Weighted Anderson clusters for a spin-(½, 1, 3/2, 1, ½, ½) Heisenberg strip with six sites and two triangles per cell

Each cell n ∈ ℤ has spins aₙ, bₙ, cₙ, dₙ, fₙ and gₙ of lengths ½, 1, 3/2, 1, ½ and ½ (ħ = 1), and

H = Σₙ [aₙ·bₙ + dₙ·fₙ + aₙ·cₙ + cₙ·fₙ + bₙ·cₙ + cₙ·dₙ + fₙ·gₙ + gₙ·aₙ₊₁].

Bound the ground-state energy per cell, e, by sharing each coupling among its copies in a finite cluster, equally and then optimally.

Gaps come from the printed, rounded bounds.

If the translates of K add up to H, then e is at least K's lowest level. All bounds are verified and rounded outwards. On the consecutive sites a₁, b₁, c₁, d₁, f₁, g₁, a₂ (written a₁…a₂), equal shares give

K = a₁·b₁ + d₁·f₁ + a₁·c₁ + c₁·f₁ + b₁·c₁ + c₁·d₁ + f₁·g₁ + g₁·a₂.

The lowest sectors of K begin at −5.943 for total spin ½ (24 multiplets), −5.948 for 3/2 (35), −4.595 for 5/2 (30) and −2.079 for 7/2 (17). So e ≥ −5.948.

On a₁…b₂, equal shares give

K = (1/2) (a₁·b₁ + a₂·b₂) + d₁·f₁ + a₁·c₁ + c₁·f₁ + b₁·c₁ + c₁·d₁ + f₁·g₁ + g₁·a₂.

The lowest sectors of K begin at −6.5705 for total spin ½ (59 multiplets), −6.567 for 3/2 (89), −6.148 for 5/2 (82) and −4.596 for 7/2 (53). So e ≥ −6.571.

The lowest multiplet has ⟨a₁·b₁⟩ = 0.50 and ⟨a₂·b₂⟩ = −0.85. To first order, moving part of a positive coupling to a copy with a higher mean raises the level. Optimizing and rounding gives

K = 1.02 a₁·b₁ − 0.02 a₂·b₂ + d₁·f₁ + a₁·c₁ + c₁·f₁ + b₁·c₁ + c₁·d₁ + f₁·g₁ + g₁·a₂.

The lowest sectors of K begin at −5.939 for total spin ½, −5.941 for 3/2, −5.944 for 5/2 and −4.595 for 7/2. So e ≥ −5.944.

Matrix-product states of bond dimension χ give e ≤ −5.531 (χ = 2), −5.831 (χ = 4), −5.874 (χ = 8) and −5.877 (χ = 16 to 48). For 10 of the 15 clusters tried, picked by their results, the table has the lower bound with equal shares, that level's total spin, and the bound with optimized shares. A gap is the distance to −5.877 as a fraction of |e| ≈ 5.877.

cluster | spins | states | equal shares | total spin | gap | optimized | gap | time
a₁…a₂ | 7 | 576 | −5.948 | 3/2 | 1.2% | −5.948 | 1.2% | 0.01 s
f₁…g₂ | 8 | 1152 | −6.019 | 1 | 2.4% | −5.944 | 1.1% | 0.03 s
g₁…a₃ | 8 | 1152 | −6.019 | 1 | 2.4% | −5.944 | 1.1% | 0.03 s
a₁…b₂ | 8 | 1728 | −6.571 | ½ | 12% | −5.944 | 1.1% | 0.04 s
d₁…f₂ | 8 | 1728 | −6.571 | ½ | 12% | −5.944 | 1.1% | 0.04 s
b₁…c₂ | 8 | 3456 | −6.453 | ½ | 9.8% | −6.373 | 8.4% | 0.03 s
c₁…d₂ | 8 | 3456 | −6.453 | ½ | 9.8% | −6.373 | 8.4% | 0.03 s
f₁…a₃ | 9 | 2304 | −5.931 | 3/2 | 0.92% | −5.915 | 0.65% | 0.04 s
d₁…a₃ | 10 | 6912 | −6.561 | ½ | 12% | −5.915 | 0.65% | 0.2 s
d₁…b₃ | 11 | 20736 | −7.115 | ½ | 21% | −5.915 | 0.65% | 5 s

So −5.915 ≤ e ≤ −5.877. The lower bound comes from the row f₁…a₃, whose shares are listed below. The cluster b₁…c₂, which cuts a₁·b₁, a₁·c₁ on the left and c₂·f₂, c₂·d₂ on the right, leaves an optimized gap of 0.496, which is 7.4 times the 0.067 of a₁…b₂, which cuts g₀·a₁ on the left and a₂·c₂, b₂·c₂ on the right. On f₁…a₃ optimizing gains 0.016. With the rest kept equal, reweighting fₙ·gₙ alone recovers 96% of the unrounded gain; gₙ·aₙ₊₁ alone, 96% (separate gains need not add up).

On f₁…a₃, the rounded shares below, listed from left to right, prove e ≥ −5.915. At the optimum, some state of the lowest level gives all copies of a term one mean. The means are uncertified.

term | copies' means at equal shares | new shares | common mean at the optimum | trial state
aₙ·bₙ | 0.39 | 1 | 0.326 | 0.333
dₙ·fₙ | 0.39 | 1 | 0.326 | 0.333
aₙ·cₙ | −0.84 | 1 | −0.756 | −0.729
cₙ·fₙ | −0.84 | 1 | −0.756 | −0.729
bₙ·cₙ | −2.03 | 1 | −2.055 | −2.077
cₙ·dₙ | −2.03 | 1 | −2.055 | −2.077
fₙ·gₙ | −0.58, −0.37 | 0.42, 0.58 | −0.472 | −0.465
gₙ·aₙ₊₁ | −0.37, −0.58 | 0.58, 0.42 | −0.472 | −0.465

With coupling J on gₙ·aₙ₊₁, the cluster a₁…b₂ has these rounded best shares. The upper bounds use χ ≤ 16.

J | equal-share bound | shares of aₙ·bₙ | e ≥ | e ≤
0.25 | −6.416 | 1, 0 | −5.6730 | −5.6676
0.5 | −6.445 | 1, 0 | −5.728 | −5.705
1.5 | −6.783 | 1, 0 | −6.255 | −6.148
2 | −7.057 | 1, 0 | −6.596 | −6.466